The Hartree–Fock weight in ClBS, from energy moments

ClBS is linear, in the order Cl–B–S along z. It has Cl–B = 1.69 Å and B–S = 1.62 Å. Ĥ is the Coulomb Hamiltonian of 10 electrons (28 more are frozen) in 8 orbitals: 3π⁴ 11σ² 4π⁴ of Hartree–Fock (RHF) in cc-pVDZ, and the span of their 3 most occupied MP2 natural virtuals. Its rounded integrals define a finite-basis problem, not the continuum one. Energies are in mEh, with totals counted from E(RHF) = −881.786 Eh. The Fock levels are 3π −546 (86% on Cl), 11σ −529 (73% on S), 4π −394 (75% on S), 5π 209 (68% on B) and 12σ 482. Percentages are uncertified weights of orbitals on atoms and, below, of vectors in excitations i → a of the RHF determinant (only the largest are listed).

ψ is the lowest of 326 ¹A₁ states (in C₂v), with energy E₀. Bound w = |⟨Φ|ψ⟩|², for the RHF determinant Φ, from its Lanczos coefficients a_k (diagonal) and b_k, which encode its energy moments, and a sharp floor under the second level. Bounds are rounded outwards. Widths are taken from the printed bounds; other table entries, intermediate steps and diagnostics use unrounded values.

As exceptions, (V/D)², the share of the variance and the share of the slack come from the printed numbers.

The second ¹A₁ level (96% 4π → 5π), rounded down, is β = 249. A verified Cholesky factorization of Ĥ − β plus a rank-one term proves that only ψ lies below it (this step needs the whole matrix, and is not timed below). So w is Φ's whole weight below 249. These are the heaviest excitations in ψ, each with the norm V and mean energy D of its part of ĤΦ, and the first-order weight (V/D)² (all uncertified):
excitation | coupling V | energy D | (V/D)² | weight in ψ
4π² → 5π² | 168 | 936 | 0.032 | 0.025
11σ 4π → 5π 12σ | 177 | 1288 | 0.019 | 0.012
11σ² → 5π² | 68 | 915 | 0.0055 | 0.0042
11σ² → 12σ² | 96 | 1350 | 0.0051 | 0.0029
3π 4π → 5π² | 52 | 1031 | 0.0025 | 0.0020

Their V² make up 91% of the variance, b₁² = 289.30². With a₁ = 0, Cantelli's inequality gives w ≥ 249²/(249² + 289.30²) ≈ 0.425. Next, a₂ = 1392.67, so the Ritz values are 696.335 ∓ √(696.335² + 289.30²) = −57.71 and 1450.38. As E₀ is below the first, averaging (Ĥ − 1450.38)² in Φ gives w ≤ (289.30² + 1450.38²)/1508.09² ≈ 0.962 (Gauss). For the other side, the pivots of the Lanczos matrix minus β start from d₁ = −249, with d₂ = 1392.67 − 249 + 289.30²/249 = 1479.8. Closing the chain with a* = β + b₂²/d₂ = 249 + 508.33²/1479.8 = 423.6 makes β an eigenvalue, with the levels −86.1, 249 and 1653.4 (Gauss–Radau) and the lowest eigenvector (1, −0.2977, 0.2969). No spectrum with these moments has less weight below β (Chebyshev–Markov–Stieltjes), so w ≥ 1/(1 + 0.2977² + 0.2969²) ≈ 0.849.

Repeating this for 9 steps (0.4 ms to find a_k and b_k), the lowest levels also enclose E₀ (Lehmann, Ritz). The last column uses the uncertified w = 0.94913:
k | a_k | b_k | d_k | a* | E₀ ≥ | E₀ ≤ | w ≥ | w ≤ | width/(1 − w)
1 | 0 | 289 | −249 | −87 | −336.2 | 0 | 0.425 | 1 | 11
2 | 1393 | 508 | 1480 | 424 | −86.2 | −57.7 | 0.849 | 0.962 | 2.2
3 | 2170 | 817 | 1746 | 631 | −66.6 | −62.4 | 0.932 | 0.954 | 0.43
4 | 1990 | 976 | 1359 | 950 | −64.5 | −63.3 | 0.9440 | 0.9507 | 0.13
5 | 2444 | 837 | 1495 | 718 | −63.84 | −63.62 | 0.9479 | 0.9496 | 0.033
6 | 2955 | 2036 | 2237 | 2101 | −63.742 | −63.656 | 0.94867 | 0.94941 | 0.015
7 | 3559 | 1390 | 1458 | 1574 | −63.716 | −63.681 | 0.94891 | 0.94924 | 0.0065
8 | 3695 | 1463 | 2120 | 1259 | −63.702 | −63.689 | 0.94904 | 0.94918 | 0.0028
9 | 2684 | 1068 | 1426 | 1049 | −63.6965 | −63.6930 | 0.949101 | 0.949145 | 0.00086

At k = 3, 78% of the slack is in the lower bound, whose spectrum puts 0.027 at 249. The true second level has no weight, and the heaviest excited levels have 0.0044 at 793 (58% 4π² → 5π²), 0.0074 at 1183 (29% 11σ 4π → 5π 12σ) and 0.018 at 1433 (44% 11σ² → 12σ²), uncertified. Lowering β to 93 or −1 would leave w ≥ 0.887 or 0.674. Knowing E₀ = −63.69 would give Eckart's w ≥ 249/312.69 ≈ 0.796, and Gordon's w ≤ 1/(1 + (63.69/289.30)²) ≈ 0.954, and then [0.935, 0.951] at k = 2, [0.9468, 0.9495] at k = 3 and [0.94854, 0.94923] at k = 4.

Varying Cl–B, with new orbitals each time:
Cl–B | b₁ | a₂ | b₂ | β | w ≥ (Cantelli) | w at k = 2 | w later | heaviest excitation
1.50 Å | 290 | 1405 | 506 | 251 | 0.428 | [0.853, 0.963] | [0.9490, 0.9508] at k = 5 | 2.3% 4π² → 5π²
1.69 Å | 289 | 1393 | 508 | 249 | 0.425 | [0.849, 0.962] | [0.9479, 0.9496] at k = 5 | 2.5% 4π² → 5π²
2.00 Å | 268 | 1341 | 503 | 243 | 0.450 | [0.853, 0.965] | [0.9489, 0.9510] at k = 5 | 2.9% 4π² → 5π²
2.30 Å | 228 | 947 | 398 | 222 | 0.487 | [0.837, 0.951] | [0.9335, 0.9369] at k = 5 | 3.5% 4π² → 5π²
2.70 Å | 241 | 824 | 468 | 192 | 0.388 | [0.730, 0.932] | [0.8801, 0.8851] at k = 6 | 6.3% 11σ² → 12σ²